Lattice gas on a chain with the infinite-range repulsion 1296/r⁴, altered at short range

Each site of an infinite chain holds at most one classical particle, and every pair at distance r costs V(r) = 1296/r⁴, except that V(2) = 1296. Bound the least energy per site, E₀, over all configurations of density θ = 3/11, 3/7, 7/11 or 2/3.

Bounds, including those on the terms of a sum, are rounded outwards (lower ones down, upper ones up). Gaps come from the printed bounds.

Number the particles along the chain. The distance from one to its k-th successor is an integer with mean k/θ. If a potential U is convex, Jensen's inequality says that it costs least when that distance takes only the two nearest integers. Summing over k gives Hubbard's lower bound.

Here V = 1296, 1296, 16, 81/16, 2.0736, 1, … is not convex, as its second difference is −1280 at r = 2. The greatest convex U below V differs from it in U(2) = 656.

Another bound treats distances below R exactly, by a linear program over the frequencies of R-site windows. The positive tail can be dropped, or kept as a convex potential by extending it linearly inwards. For R = 3 the extension is 303/8 and 431/16 at r = 1 and 2, which leaves 10065/8 and 20305/16 for the windows. Hubbard's bound on the convex part is then added to theirs.

At θ = 3/11, k = 1 to 3 cost at least (U(3) + 2U(4))/3 ≥ 8.7083, (2U(7) + U(8))/3 ≥ 0.4653 and U(11) ≥ 0.0885 per particle. Each further 3 in k adds 11 to the distances, and all those terms add at least 0.0540. The sum, times θ, gives E₀ ≥ 2.5407. Particles at ⌊k/θ⌋ repeat 10010001000 and have just these distances, at all of which U = V, so they are a ground state, and the same series, rounded up, gives E₀ ≤ 2.5408.

At θ = 3/7, k = 1 to 3 cost at least (2U(2) + U(3))/3 ≥ 442.666, (U(4) + 2U(5))/3 ≥ 3.069 and U(7) ≥ 0.539 per particle. Each further 3 in k adds 7 to the distances, and all those terms add at least 0.332. The sum, times θ, gives E₀ ≥ 191.40. The most even pattern, 1010100 repeated, has E ≤ 374.27. Repeating 1100100 does better, with E ≤ 191.69. So Hubbard's bound leaves a gap of 0.15% of that energy. The table gives the lower bounds from windows, with their gaps.

R | tail dropped | tail kept
3 | 185.14 (3.4%) | 191.40 (0.15%)
6 | 191.16 (0.28%) | 191.67 (0.010%)
8 | 191.53 (0.083%) | 191.67 (0.010%)
10 | 191.58 (0.057%) | 191.68 (0.0052%)

So 191.68 ≤ E₀ ≤ 191.69, which meet to within rounding.

At θ = 7/11, k = 1 to 7 cost at least (3U(1) + 4U(2))/7 ≥ 930.285, (6U(3) + U(4))/7 ≥ 14.437, (2U(4) + 5U(5))/7 ≥ 2.927, (5U(6) + 2U(7))/7 ≥ 0.868, (U(7) + 6U(8))/7 ≥ 0.348, (4U(9) + 3U(10))/7 ≥ 0.168 and U(11) ≥ 0.088 per particle. Each further 7 in k adds 11 to the distances, and all those terms add at least 0.167. The sum, times θ, gives E₀ ≥ 604.09. The most even pattern, 11011011010 repeated, has E ≤ 836.83. Domains that repeat 1101101101101100 on 8/11 and 110 on 3/11 of the chain do better, with E ≤ 778.84. So Hubbard's bound leaves a gap of 22%.

R | tail dropped | tail kept
3 | 765.81 (1.7%) | 778.64 (0.026%)
6 | 777.67 (0.15%) | 778.81 (0.0039%)
8 | 778.44 (0.051%) | 778.82 (0.0026%)
10 | 778.63 (0.027%) | 778.82 (0.0026%)

So 778.82 ≤ E₀ ≤ 778.84.

At θ = 2/3, k = 1 to 2 cost at least (U(1) + U(2))/2 = 976 and U(3) = 16 per particle. Each further 2 in k adds 3 to the distances, and all those terms add at least 5.50. The sum, times θ, gives E₀ ≥ 665.00. The most even pattern, 110 repeated, has E ≤ 878.34. No period of up to 18 sites does better. So Hubbard's bound leaves a gap of 24%.

R | tail dropped | tail kept
3 | 864.00 (1.6%) | 878.33 (0.0011%)
6 | 877.04 (0.15%) | 878.33 (0.0011%)
8 | 877.89 (0.051%) | 878.33 (0.0011%)
10 | 878.12 (0.025%) | 878.33 (0.0011%)

So 878.33 ≤ E₀ ≤ 878.34, which meet to within rounding.

The linear programs took 0.5 s.